The saturation field of the ionic Hubbard model on the Lieb lattice

Spin-½ electrons move on an infinite two-dimensional lattice with sites A, B and C in each cell. Each cell's bonds, with the far end's cell offset in brackets, are A–B, A–C, B–A(1,0), C–A(0,1). Coordination numbers are 4 for A, and 2 for B and C.

  H = −Σ_bonds t T_ij + Σ_sites [U d_i + ε n_i],

with T_ij = Σ_σ (c†_iσ c_jσ + h.c.), n_i = n_i↑ + n_i↓ and d_i = n_i↑ n_i↓. Here t = 1 and U = 4; ε = −0.5 on A; ε = 0.5 on B and C. There is n = 1 electron per site. A field adds −ω times the total Sᶻ. What is the least ω = ω_c at which the state with all spins up is a ground state?

Bounds are rounded outwards (lower ones down, upper ones up), and Lanczos's values of Δ up; a tiny safety margin can shift even round values. Percentages come from the printed bounds.

A lower bound on ω_c. The polarized state cannot hop, and is an eigenstate of H with energy 1/6 per site. If one flipped spin changes H by Δ, a dilute gas of them wins for ω < −Δ. Apply 2 S⁻_A − S⁻_B − S⁻_C, summed over the cells R with phase exp(ik·R) at k = (0, 0). Lanczos's recursion from this state has the diagonal elements 0, 4, 4, 4, 4 and squared couplings 12, 9, 16/3, 43/3. Two vectors give Δ = 2 − √(4 + 12) ≤ −2.0000, and further ones −2.4018, −2.4646 and −2.5034.
A larger basis has every configuration, up to translation, that H reaches in a few steps from a flip within one site. With 131 of them, the lowest Δ is about −2.512 at k = (0, 0), −2.388 at (0, π/2), −2.236 at (0, π), −2.390 at (π/3, π/3), −2.064 at (2π/3, 2π/3), −2.060 at (π, π/2) and −1.783 at (π, π). At k = (0, 0) the proved bounds are:
steps | configurations | ω_c is at least
1 | 11 | 2.0420
2 | 27 | 2.4018
3 | 51 | 2.4715
4 | 91 | 2.5039
6 | 191 | 2.5151
9 | 399 | 2.5164
12 | 707 | 2.5165
The flip can also fall apart. A hole at k = (0, 0) changes H by at most −2.8722, and a distant down electron at k = (0, 0) by at most 1.1278, so ω_c ≥ 1.7444, which is no better.

An upper bound. Spread the terms of one cell of H − ωSᶻ − μ Σ n_i over equivalent places in a cluster operator h. The whole is then a positive sum of symmetric copies of h, so if all spins up is lowest in each, it is an exact ground state. The table has the least ω for which this was proved, with each type of term's total shared equally and with the shares optimized. The equivalent sites are B ~ C. Sites are named by position, so B10 is site B of cell (1,0).
row | sites | bonds | equal weights | optimized | excess over 2.5165 | seconds
(a) | A00 B00 | 1 | 4.003 | 4.003 | 59% | <0.1
(b) | A00 B00 C00 | 2 | 3.685 | 3.685 | 46% | <0.1
(c) | A00 B00 A10 | 2 | 3.392 | 3.392 | 35% | <0.1
(d) | B01 C10 A11 B11 | 3 | 3.413 | 3.413 | 36% | <0.1
(e) | A00 B00 C00 A01 | 3 | 3.856 | 3.233 | 28% | 0.1
(f) | B01 C10 A11 B11 C11 | 4 | 3.221 | 3.221 | 28% | 0.2
(g) | A01 B01 C10 A11 B11 C11 | 5 | 4.281 | 3.006 | 19% | 0.9
(h) | B00 B01 A10 B10 C10 A11 B11 | 6 | 3.446 | 2.999 | 19% | 3
(i) | A01 B01 A10 C10 A11 B11 C11 | 6 | 4.601 | 2.891 | 15% | 3

Row (a), with sites numbered from 1 as listed, has bonds 12. At ω = 4.01 and μ = 3.129, take
  h = −4 T_12 + 4 d_1 + 8 d_2 − 3.629 n_1 − 5.258 n_2 − 4.01 Sᶻ_1 − 8.02 Sᶻ_2.
All spins up has −14.902. With Sᶻ lower by ½, 1, 3/2, … the lowest levels exceed that by about 0.005, 0.01, 6.57, 12.03. So ω_c ≤ 4.01. The table's 4.003 has a separate certificate, not shown, with less rounded coefficients.

Row (b) has bonds 12 13. At ω = 3.69 and μ = 1.031, take
  h = −4(T_12 + T_13)/2 + 4 d_1 + 8(d_2 + d_3)/2 − 1.531 n_1 − 1.062(n_2 + n_3)/2 − 3.69 Sᶻ_1 − 7.38(Sᶻ_2 + Sᶻ_3)/2.
All spins up has −8.128. The levels exceed that by about 0.004, 0.005, 1.61, 3.70, 7.38, 11.07. So ω_c ≤ 3.69. The table's 3.685 has a separate certificate.

Row (e) has bonds 12 13 34. At ω = 3.24 and μ = 2.478, take
  h = −0.61 T_12 − 1.957 T_13 − 1.433 T_34 + 3.277 d_1 + 0.723 d_4 + 0.318 d_2 + 7.682 d_3 − 2.215 n_1 − 0.763 n_4 − 0.365 n_2 − 3.591 n_3 − 2.079 Sᶻ_1 − 1.161 Sᶻ_4 − 1.001 Sᶻ_2 − 5.479 Sᶻ_3.
All spins up has −11.794. The levels exceed that by about 0.003, 0.005, 0.19, 0.67, 1.53, 2.46, 7.63, 9.72. So ω_c ≤ 3.24. The table's 3.233 has a separate certificate.

Row (g) has bonds 12 24 34 45 46. At ω = 3.01 and μ = 1.955, take
  h = −0.617 T_12 − 1.346 T_24 − 2.037(T_34 + T_45 + T_46)/3 − 0.207 d_1 + 4.207 d_4 + 4.645 d_2 + 3.355(d_3 + d_5 + d_6)/3 + 0.083 n_1 − 2.538 n_4 − 1.79 n_2 − 1.12(n_3 + n_5 + n_6)/3 − 0.476 Sᶻ_1 − 2.534 Sᶻ_4 − 2.997 Sᶻ_2 − 3.023(Sᶻ_3 + Sᶻ_5 + Sᶻ_6)/3.
All spins up has −9.88. The levels exceed that by about 0.0007, 0.002, 0.11, 0.34, 1.00, 1.27, 1.97, 2.21, 3.72, 4.48, 7.70, 9.03. So ω_c ≤ 3.01. The table's 3.006 has a separate certificate.

Row (i) is best, and equal weights reach only 3.221. Result: 2.5165 ≤ ω_c ≤ 2.891. So no larger complex can lie more than 0.3745 per flip below the best of the trial states. The upper bound comes from row (i), by a separate certificate that is not shown.